Stability against breakup of charges (+3, +2, −2, −3) of masses (∞, 3, 1, 1) in a plane

Four point charges move in a continuous plane, with H = Σ pᵢ²/2mᵢ + Σᵢ<ⱼ qᵢqⱼ/rᵢⱼ and ħ = 1. Particles 1 to 4 have charges +3, +2, −2, −3 and masses ∞, 3, 1, 1. E is the bottom of the spectrum. Labels such as 13 name groups of particles. Is there a bound state, and by how much?

All bounds are rounded outwards (lower ones down, upper ones up), with T and the required −V rounded up. Percentages come from the printed numbers and, except the first trial function's, are rounded down.

By the HVZ theorem the continuum starts at the lowest breakup into two fragments. A trial energy proves binding only against lower bounds on those. A fragment with no attraction counts as 0, and a pair with attraction −g/r and ν = 1/mᵢ + 1/mⱼ has −2g²/ν. Triples are bounded below by a verified local energy (Barta) or by their pairs. Upper bounds come from Gaussians or from their own breakups. Rounded outwards:
13: g = 6, ν = 1, energy −72
14: g = 9, ν = 1, energy −162
23: g = 4, ν = 4/3, energy −24
24: g = 6, ν = 4/3, energy −54
123: [−72.113, −72.000], not shown to be below its pair 13
124: [−163.669, −163.071], at least 0.66% below its pair 14
134: [−163.188, −162.439], at least 0.27% below its pair 14
234: [−54.091, −54.000], not shown to be below its pair 24

The breakups are:
fragments | their charges | energy
14 + 23 | 0, 0 | −186
124 + 3 | +2, −2 | [−163.669, −163.071]
134 + 2 | −2, +2 | [−163.188, −162.439]
13 + 24 | +1, −1 | −126
123 + 4 | +3, −3 | [−72.113, −72.000]
234 + 1 | −3, +3 | [−54.091, −54.000]
12 + 34 | +5, −5 | 0
The lowest is 14 + 23.

A first trial function is exp(−Σ aᵢⱼrᵢⱼ²), with a₁₃ = 0.38, a₁₄ = 130, a₂₃ = 14, a₂₄ = 0.21 and the rest zero. Its kinetic energy is Σaν ≈ (0.38 × 1 + 130 × 1 + 14 × 4/3 + 0.21 × 4/3) ≈ 149.3. Each ⟨1/r⟩ is √(2π/Ω), where Ω is the pair's resistance in a network of conductances aᵢⱼ: Ω₁₂ = 1.725, Ω₁₃ = 1.705, Ω₁₄ = 0.007684, Ω₂₃ = 0.07075, Ω₂₄ = 1.727, Ω₃₄ = 1.707. The potential energy is 6 × 1.909 − 6 × 1.920 − 9 × 28.60 − 4 × 9.424 − 6 × 1.907 + 6 × 1.919 ≈ −295.1. The total, about −145.8, is 22% short of −186.000.

Sums of such Gaussians, with every aᵢⱼ locally optimized as a random search adds terms, under a growing cap on their widths, give in ball arithmetic the upper bounds U. Margins are relative, and rounded down.
Gaussians | U | margin below −186.000 | seconds
1 | −146.0 | −21.6% | 0.04
3 | −178.6 | −3.98% | 0.1
8 | −185.1 | −0.484% | 0.4
20 | −192.092 | 3.27% | 0.9
60 | −194.404 | 4.51% | 1.9
200 | −194.597 | 4.62% | 7.6

U first passes −186.000 with 20 Gaussians. The system is bound, by at least 8.59. A separate splitting of H into triples gives E ≥ −226.20, so the binding energy is at most 40.2.

In the last trial state (⟨1/r⟩ is rounded so as to raise the energy, and ⟨r⟩ is uncertified):
pairs | qᵢqⱼ | ⟨1/r⟩ | ⟨r⟩ | ⟨r⟩ of the pair alone
12 | +6 | 9.9689 | 0.142 | –
13 | −6 | 14.085 | 0.149 | 0.0833
14 | −9 | 33.239 | 0.0619 | 0.0556
23 | −4 | 12.263 | 0.153 | 0.167
24 | −6 | 12.630 | 0.144 | 0.111
34 | +6 | 9.9167 | 0.168 | –
Its potential energy is thus V ≤ −389.17, and its kinetic energy is found to be T ≤ 39.706/m₂ + 34.062/m₃ + 147.31/m₄. For other masses the same state, best dilated, gives E ≤ −V²/(4T). That proves binding if it's below each breakup whose fragments don't have opposite charges, since a 1/r tail binds any that do. For example:
change | T | E ≤ | those breakups ≥ | verdict
m₂ × 0.5 | 207.85 | −182.16 | −181.20 (14 + 23) | bound
m₂ × 0.9 | 196.08 | −193.10 | −185.36 (14 + 23) | bound
m₂ × 1.1 | 193.41 | −195.76 | −186.56 (14 + 23) | bound
m₂ × 2 | 187.99 | −201.41 | −189.43 (14 + 23) | bound
m₃ × 0.5 | 228.67 | −165.58 | −175.72 (14 + 23) | undecided
m₃ × 0.9 | 198.40 | −190.84 | −184.16 (14 + 23) | bound
m₃ × 1.1 | 191.52 | −197.69 | −187.76 (14 + 23) | bound
m₃ × 2 | 177.58 | −213.21 | −200.40 (14 + 23) | bound
m₄ × 0.5 | 341.92 | −110.73 | −105.00 (14 + 23) | bound
m₄ × 0.9 | 210.98 | −179.46 | −169.80 (14 + 23) | bound
m₄ × 1.1 | 181.22 | −208.93 | −202.20 (14 + 23) | bound
m₄ × 2 | 120.96 | −313.02 | −348.00 (14 + 23) | undecided
At the original masses it's enough that −V ≥ 380.52 > √(4 × 194.61 × 186.000). The repulsions add up to at most 119.4 and can only raise thresholds, so they could all be 7.2% stronger.